Bounds on the magnetization of the Kondo–Heisenberg model on the two-leg ladder at n = 2/3

Spin-½ electrons move on an infinite one-dimensional lattice with sites A and B in each cell. Each site i also has a localized spin ½, labelled i′. Each cell's bonds, with the far end's cell offset in brackets, are of two types:
  α (legs): A–A(1), B–B(1), with t = 1, J′ = 0.5
  β (rungs): A–B, with t = 0.5, J′ = 0.12
Each site has three bonds.

  H = Σ_bonds [−t T_ij + J′ S_i′·S_j′] + Σ_sites J_K S_i·S_i′,

with T_ij = Σ_σ (c†_iσ c_jσ + h.c.), n_i = n_i↑ + n_i↓ and S_i the spin at i. Here J_K = 3. There are n = 2/3 electrons per site, or 4/3 per cell. Let m be twice the total Sᶻ per site, and e(m) the lowest energy per site at that m. How large can m be in a ground state, with and without a field term −b m?

Bounds are rounded outwards (lower ones down, upper ones up), the lines' intercepts down and trial values Φ up. Percentages come from the printed numbers, and the percentage of saturation is rounded up.

Lower bounds come from Anderson's argument. In a symmetry-averaged state equivalent terms have equal means, so one cell of H − μ Σ n_i − 2bSᶻ has the same mean as any cluster operator h with the same total coefficient for each type of term. That mean is at least the lowest level of h over all particle numbers. All sites are equivalent. The coefficients are optimized on the sites A0 B0 A1, and then on A0 A1 B1 A2, there with T_ij and S_i·S_j allowed on further pairs, in 0.9 s a point. Sites are named by position, so B1 is site B of cell 1. Upper bounds are from matrix-product states of bond dimension up to 56. The gap between the two is given relative to the energy 0.469 that the lowest trial state gains over uncorrelated sites, filled at random so as to minimize just the on-site terms. These have energy −1.500.

At m = 1/3, with sites numbered from 1 as listed, the coefficients on three sites, at μ = −2.01 and b = 0.56, round to
  h = −2 T_13 − 0.5 T_12 + 3.39 S_1·S_1′ + 0.11 S_2·S_2′ + 2.5 S_3·S_3′ + S_1′·S_3′ + 0.12 S_1′·S_2′ + 2.23 n_1 + 0.05 n_2 + 1.74 n_3 − 1.29 Sᶻ_1 − 0.01 Sᶻ_2 − 0.94 Sᶻ_3 − 1.18 Sᶻ_1′ − 0.07 Sᶻ_2′ − 0.99 Sᶻ_3′.
With 0, 1, 2, … electrons the lowest levels are about −0.86, −2.255, −2.295, −2.258, −1.93, 1.65, 7.18. The proved minimum gives e ≥ [−2.2951 − 2.01 × 4/3 + 0.56 × 2/3]/2 ≥ −2.301.

At m = 4/3, the coefficients on three sites, at μ = −1.33 and b = 2.23, round to
  h = −2 T_13 − 0.5 T_12 + 3.62 S_1·S_1′ + 2.38 S_3·S_3′ + S_1′·S_3′ + 0.12 S_1′·S_2′ + 1.35 n_1 + 0.25 n_2 + 1.06 n_3 − 4.87 Sᶻ_1 − 0.49 Sᶻ_2 − 3.56 Sᶻ_3 − 5.27 Sᶻ_1′ − 0.06 Sᶻ_2′ − 3.59 Sᶻ_3′.
The levels are about −4.18, −6.392, −6.400, −6.387, −5.71, −3.48, 1.14. The proved minimum gives e ≥ [−6.3997 − 1.33 × 4/3 + 2.23 × 8/3]/2 ≥ −1.114. A separate certificate, not shown, has less rounded coefficients, and its own minimum over all particle numbers gives −1.112.

The table's other lower bounds, including all those on 4 sites, come from separate certificates that are not shown. Unless stated otherwise, what follows uses the better lower bound in each row. Full polarization is m = 5/3. Each certificate holds at every m, as a line of slope b below e(m).
m | lower bound, 3 sites | lower bound, 4 sites | upper bound | gap | the better bound's line
0 | −2.339 | −2.155 | −1.969 | 40% | −2.155
1/3 | −2.301 | −2.108 | −1.953 | 33% | −2.295 + 0.559m
2/3 | −2.025 | −1.826 | −1.621 | 44% | −2.438 + 0.917m
1 | −1.696 | −1.466 | −1.212 | 54% | −2.831 + 1.365m
4/3 | −1.112 | −0.838 | −0.686 | 32% | −3.825 + 2.24m
5/3 | −0.194 | −0.068 | 0.067 | 29% | –
At full polarization any large enough b will do, so no line is listed.

Without a field, no line may lie above a trial energy at the ground state's m. Here the state with m = 0 reaches −1.969, so m ≤ (−1.969 + 2.438)/0.917 ≤ 0.52. That is 32% of saturation at most. By convexity and spin reversal e(0) is the minimum, so full polarization costs at least −0.068 + 1.969 = 1.901 and at most 0.067 + 2.155 = 2.222 per site. To beat the state with m = 4/3, saturation needs b ≥ (−0.068 + 0.686)/(1/3) ≥ 1.854.

In a field, m minimizes e − bm. A line a + sm and a trial value Φ of e − bm then require a + (s − b)m ≤ Φ.
  At b = 0.4 the state with m = 1/3 reaches −2.086, so m ≤ (−2.086 + 2.438)/(0.917 − 0.4) ≤ 0.69.
  At b = 0.9 the state with m = 1/3 reaches −2.253, so m ≥ (−2.253 + 2.155)/(0 − 0.9) ≥ 0.10 and m ≤ (−2.253 + 3.825)/(2.24 − 0.9) ≤ 1.18.
  At b = 1.3 the state with m = 1 reaches −2.512, so m ≥ (−2.512 + 2.295)/(0.559 − 1.3) ≥ 0.29 and m ≤ (−2.512 + 3.825)/(2.24 − 1.3) ≤ 1.40.
  At b = 1.8 the state with m = 4/3 reaches −3.086, so m ≥ (−3.086 + 2.438)/(0.917 − 1.8) ≥ 0.73.

Convexity also brackets the field that holds a given m between chords (lower limits under 0.01 are left out):
  m = 1/3: b ≤ (−1.212 + 2.108)/(2/3) ≤ 1.35
  m = 2/3: b ≥ (−1.826 + 1.953)/(1/3) ≥ 0.38 and b ≤ (−0.686 + 1.826)/(2/3) ≤ 1.71
  m = 1: b ≥ (−1.466 + 1.953)/(2/3) ≥ 0.73 and b ≤ (0.067 + 1.466)/(2/3) ≤ 2.30
  m = 4/3: b ≥ (−0.838 + 1.621)/(2/3) ≥ 1.17 and b ≤ (0.067 + 0.838)/(1/3) ≤ 2.72